Choosing moments to bound the energy of a 16-site piece of the square lattice in the attractive Hubbard model

The sites, with one orbital each, lie on a square grid:

 1   2   3   4
     5   6   7   8
             9  10  11
                12  13  14
                    15  16

The 20 nearest-neighbour bonds are 1–2–3–4, 5–6–7–8, 9–10–11, 12–13–14, 15–16, 2–5, 3–6, 4–7, 7–9, 8–10, 10–12, 11–13, 13–15 and 14–16. The Hamiltonian is H = −t Σ hᵢⱼ + U Σ nᵢ↑nᵢ↓, where hᵢⱼ = Σσ (c†ᵢσ cⱼσ + h.c.) hops along a bond. Here t = 1 and U = −4, so energies are in units of t.

E₀ is the lowest energy of this finite lattice model with 14 electrons. Which of 10 families of constraints raise a lower bound on it most?

Bounds are rounded outwards (lower ones down, upper ones up). Unless stated otherwise, gaps and percentages come from the printed numbers.

The one-electron levels are ±2.756, ±2.460, ±1.943, ±1.328, ±0.712, ±0.556 and 0 (four times), so 14 free electrons leave an open shell, with two in the four orbitals at 0, at a total of −19.51. With the interaction, the best determinant found gives E₀ ≤ −36.556, and a matrix-product state of bond dimension 200 gives E₀ ≤ −37.693. Their difference, 1.137, serves as the correlation energy.

A ground state makes the matrix ⟨A†B⟩ positive semidefinite for A, B in any list of operators, and has ⟨A†(Σnᵢ − 14)⟩ = 0, so the least ⟨H⟩ under these conditions is a lower bound. The first list has 1, cᵢσ, nᵢ, nᵢ↑nᵢ↓, cᵢ↑cᵢ↓, the spins Sᵢ and their adjoints. Averaging over spin rotations and the eight permutations of the sites that preserve H leaves 590 unknown moments, and the bound is −47.510, which up to rounding is the free value plus U for seven pairs. No state has the optimal moments found. They make site 2 empty, single and double with probabilities p₀ = 0.500, p₁ = 0.000 and p₂ = 0.500, for which Cauchy–Schwarz limits √(⟨h₁₂⟩² + ⟨h₂₃⟩² + ⟨h₂₅⟩²) to √(8p₁)(√p₀ + √p₂) = 0.00, yet they have √(1.595² + 0.801² + 0.792²) = 1.95.

At site 2 the equations of motion are
  [c₂↑, H] = −c₁↑ − c₃↑ − c₅↑ − 4n₂↓c₂↑,
  [n₂↓c₂↑, H] = −4n₂↓c₂↑ − (n₂↓c₁↑ − S⁻₂c₁↓ + c†₁↓c₂↑c₂↓) − (n₂↓c₃↑ − S⁻₂c₃↓ + c†₃↓c₂↑c₂↓) − (n₂↓c₅↑ − S⁻₂c₅↓ + c†₅↓c₂↑c₂↓).
They suggest some of these 10 candidates, each taken together with adjoints, spin-rotated images and i ↔ j:
- Hubbard operators: nᵢ↓cᵢ↑ on the 16 sites
- hops: Σσ c†ᵢσ cⱼσ on the 20 bonds
- triplet pairs: cᵢ↑cⱼ↑ on the 20 bonds
- charge-dressed electrons: nᵢcⱼ↑ on the 20 bonds
- pair-dressed holes: c†ⱼ↓cᵢ↑cᵢ↓ on the 20 bonds
- spin-3/2 operators: S⁺ᵢcⱼ↓ on the 20 bonds
- exchange operators: Sᵢ·Sⱼ on the 20 bonds
- distant pair dressings: c†ₖ↓cᵢ↑cᵢ↓ on the 26 pairs i, k two bonds apart
- distant pairs: cᵢσ cₖσ′ on the 26 pairs i, k two bonds apart
- two-site density matrices: ρ ⪰ 0 on the 20 bonds

Each round tries every candidate left. The table gives the share of the remaining gap that it closes, and the best is kept. A row ends when its family is kept, and too large means over 3500 moments. Nothing tried in round 4 reaches 2%, so we stop there. Figures for sets whose bounds aren't printed use unrounded values.

candidate | round 1 | round 2 | round 3 | round 4
Hubbard operators | 82%
hops | 36% | 0% | 0.1% | too large
triplet pairs | 0% | 0% | 0% | too large
charge-dressed electrons | 0% | 17%
pair-dressed holes | 0% | 11% | 59%
spin-3/2 operators | 0% | 0% | 0% | too large
exchange operators | 0% | 0% | 0% | too large
distant pair dressings | 0% | 13% | too large | too large
distant pairs | 0% | 0% | 0% | too large
two-site density matrices | 29% | <0.1% | 0.1% | 0%

round | added | moments | largest block | seconds for the kept set | E₀ ≥ | gap/correlation energy
1 | Hubbard operators | 830 | 26 | 0.4 | −39.433 | 153%
2 | charge-dressed electrons | 1841 | 54 | 2.6 | −39.145 | 128%
3 | pair-dressed holes | 3464 | 82 | 17 | −38.293 | 53%

The pair-dressed holes work together with the charge-dressed electrons: they raise the bound by 0.196 in round 2, but by 0.852 in round 3. Once the Hubbard operators are in, the gain from hops falls from 3.510 to under 0.001. Leaving one family out of the final set multiplies its gap by 16 (Hubbard operators), 2.6 (charge-dressed electrons) and 2.4 (pair-dressed holes).

Here are some uncertified moments of the optima found, beside the symmetry-averaged trial state's.

moment | round 1 | round 2 | round 3 | trial state
⟨n₁⟩ | 0.803 | 0.808 | 0.900 | 1.169
⟨n₂⟩ | 1.020 | 1.032 | 1.015 | 0.899
⟨n₃⟩ | 0.925 | 0.911 | 0.955 | 1.185
⟨n₄⟩ | 0.884 | 0.912 | 0.986 | 0.830
⟨n₅⟩ | 0.892 | 0.904 | 0.973 | 1.141
⟨n₆⟩ | 0.921 | 0.932 | 0.990 | 0.863
⟨n₇⟩ | 1.009 | 0.991 | 1.011 | 1.245
⟨n₁↑n₁↓⟩ | 0.350 | 0.351 | 0.385 | 0.514
⟨n₂↑n₂↓⟩ | 0.400 | 0.403 | 0.392 | 0.335
⟨n₃↑n₃↓⟩ | 0.374 | 0.363 | 0.374 | 0.486
⟨n₄↑n₄↓⟩ | 0.369 | 0.381 | 0.405 | 0.322
⟨n₅↑n₅↓⟩ | 0.372 | 0.376 | 0.398 | 0.477
⟨n₆↑n₆↓⟩ | 0.372 | 0.375 | 0.391 | 0.324
⟨n₇↑n₇↓⟩ | 0.388 | 0.375 | 0.381 | 0.497
⟨h₁₂⟩ | 1.106 | 1.087 | 1.141 | 1.208
⟨h₂₃⟩ | 0.762 | 0.751 | 0.714 | 0.621
⟨h₂₅⟩ | 0.833 | 0.844 | 0.748 | 0.670
⟨h₃₄⟩ | 0.969 | 0.955 | 1.052 | 1.091
⟨h₃₆⟩ | 0.652 | 0.669 | 0.565 | 0.552
⟨h₄₇⟩ | 0.804 | 0.806 | 0.766 | 0.690
⟨h₅₆⟩ | 0.964 | 0.945 | 1.070 | 1.110

With the multipliers checked in interval arithmetic, the families kept give −38.293 ≤ E₀ ≤ −37.693. For other values of U, here is the bracket with the first list and Hubbard operators, and the share of it that one more family closes. Families that would need 1800 moments or more in the original model are left out.

U | −8 | −2 | 1 | 2 | 4 | 8 | 16
E₀ ≤ | −61.819 | −27.540 | −16.855 | −14.707 | −11.673 | −8.871 | −6.947
E₀ ≥ | −63.693 | −28.596 | −17.527 | −16.134 | −14.301 | −12.402 | −10.920
hops | 0% | 0% | 0% | 0% | 0% | 0% | 0%
triplet pairs | 0% | 0% | 0% | 0% | 0% | 0% | 0%
spin-3/2 operators | 0% | 0% | 0% | 0% | 0% | 0% | 0%
exchange operators | 0% | 0% | 0% | 0% | 0% | 0% | 0%
distant pairs | 0% | 0% | <0.1% | 0% | 0% | 0% | 0%
two-site density matrices | 0.1% | 0% | 1% | 1% | 3% | 17% | 41%